Bosons at fillings 1/2, 3/2 and 4 of the lowest Landau level, with V₀ = 1, V₂ = 0.3, V₄ = 0.3 and V₆ = 0.3

Spinless bosons on the infinite plane are confined to the lowest Landau level, with ν particles per flux quantum. A pair with relative angular momentum m costs Vₘ, with V₀ = 1, V₂ = 0.3, V₄ = 0.3 and V₆ = 0.3, and all others zero. We bound e, the least energy per particle, in this projected model.

Bounds are rounded outwards: lower ones down, and upper ones (the trial states' energies) up. Gaps and percentages come from the printed numbers.

The guiding centres Rⱼ have a structure factor s = ⟨|Σⱼ exp(ik·Rⱼ)|²⟩/N ≥ 0, averaged over angles and without the mean density's peak. Write x = k² and [f] = ∫s f exp(−x/2) dx. A particle has on average aₘ = 2ν − 2(−1)ᵐ + [Lₘ] ≥ 0 partners of relative angular momentum m, with Laguerre's Lₘ(x). The statistics make aₘ = 0 for odd m. With U = L₀ + 0.3L₂ + 0.3L₄ + 0.3L₆ = 19/10 − (18/5)x + (33/10)x² − (6/5)x³ + (1/5)x⁴ − (3/200)x⁵ + (1/2400)x⁶, e = ½ΣVₘaₘ = 1.9ν − 1.9 + [U]/2. Since s ≥ 0, any W ≤ U has [W] ≤ [U]. A certificate is a W whose moment the constraints bound from below. Interval arithmetic proves each inequality for all x > 0.

ν = 1/2.
W = 0.31L₀ − 0.43L₁ − 0.18L₃ + 0.18L₄ − 0.06L₅ + 0.27L₆ = 0.09 − 1.07x + 3.99x²/2 − 5.34x³/6 + 3.93x⁴/24 − 1.56x⁵/120 + 0.27x⁶/720 ≤ U

x | 0.5 | 1 | 2.1 | 4 | 6.7 | 10 | 14.9
U | 0.787 | 0.585 | 1.093 | 1.047 | 3.196 | 12.57 | 112
W | −0.048 | 0.276 | 1.085 | 0.914 | 3.178 | 11.39 | 110

So [W] = 2.86 − 0.18ν + 0.31a₀ + 0.18a₄ + 0.27a₆, and e ≥ −0.95 + 1.385 = 0.435.

ν = 3/2.
W = −0.27L₁ − 0.29L₃ − 0.16L₅ + 0.15L₆ = −0.57 + 1.04x − 0.22x²/2 − 1.11x³/6 + 1.45x⁴/24 − 0.74x⁵/120 + 0.15x⁶/720 ≤ U

x | 0.5 | 1 | 2 | 4 | 6.5 | 10 | 13.8
U | 0.787 | 0.585 | 1.047 | 1.047 | 2.768 | 12.57 | 50.93
W | −0.097 | 0.229 | 0.373 | −0.005 | 2.745 | 9.663 | 50.35

So [W] = 1.74 + 1.14ν + 0.15a₆, and e ≥ 0.95 + 1.725 = 2.675.

ν = 4.
W = −0.29L₁ − 0.27L₃ − 0.15L₅ + 0.13L₆ = −0.58 + 1.07x − 0.36x²/2 − 0.83x³/6 + 1.2x⁴/24 − 0.63x⁵/120 + 0.13x⁶/720 ≤ U

x | 0.5 | 1 | 2 | 4 | 6.2 | 10 | 13.4
U | 0.787 | 0.585 | 1.047 | 1.047 | 2.212 | 12.57 | 38.86
W | −0.104 | 0.217 | 0.377 | 0.130 | 2.206 | 9.342 | 37.77

So [W] = 1.68 + 1.16ν + 0.13a₆, and e ≥ 5.7 + 3.16 = 8.86.

From above, a condensate with one vortex in each cell of area 2π has e = νΣU(G²) exp(−G²/2), over all reciprocal vectors. The triangular lattice's first shells, of six each, have G² = 4π/√3 times 1, 3 and 4, where U = 4.592, 5027 and 55350. The table sums all shells, unrounded. Laughlin's 1/p state has aₘ = 0 for m < p, so its energy is at most the largest that the constraints then allow.

State | ν = 1/2 | ν = 3/2 | ν = 4
triangular vortex lattice | 1.69 | 5.05 | 13.46
square vortex lattice | 1.43 | 4.28 | 11.42
Laughlin fluid | 1.60 (1/2) | – | –
domains of Laughlin's 1/2 and a vortex lattice | – | 4.77 (lattice at ν = 7/4) | –

Optimized lower bounds follow, first from the pair constraints up to a given m, and last with one group of them left out.

Constraints | ν = 1/2 | ν = 3/2 | ν = 4 | Time
m ≤ 6 | 0.44 | 2.69 | 8.89 | 0.03 s
m ≤ 7 | 0.44 | 2.69 | 8.89 | 0.03 s
m ≤ 11 | 0.51 | 3.00 | 9.51 | 0.05 s
m ≤ 15 | 0.52 | 3.03 | 9.54 | 0.07 s
m ≤ 19 | 0.52 | 3.04 | 9.58 | 0.09 s
m ≤ 19 without the statistics' zeros | 0 | 0.94 | 5.69 | –
m ≤ 19 without aₘ ≥ 0 | 0.09 | 2.68 | 9.17 | –

With gaps relative to the best trial energy:
At ν = 1/2, 0.52 ≤ e ≤ 1.43 (64%).
At ν = 3/2, 3.04 ≤ e ≤ 4.28 (29%).
At ν = 4, 9.58 ≤ e ≤ 11.42 (16%).

The first amplitudes at the relaxations' optima are uncertified, and 0 means under 0.0005.

m | 0 | 2 | 4 | 6
ν = 1/2: aₘ with pair constraints | 0 | 3.52 | 0 | 0
in the best trial state | 1.18 | 2.83 | 1.13 | 1.62
ν = 3/2: aₘ with pair constraints | 1.98 | 9.42 | 4.28 | 0
in the best trial state | 3.54 | 8.48 | 3.38 | 4.86
ν = 4: aₘ with pair constraints | 8.02 | 22.16 | 15.00 | 0
in the best trial state | 9.44 | 22.61 | 9.02 | 12.97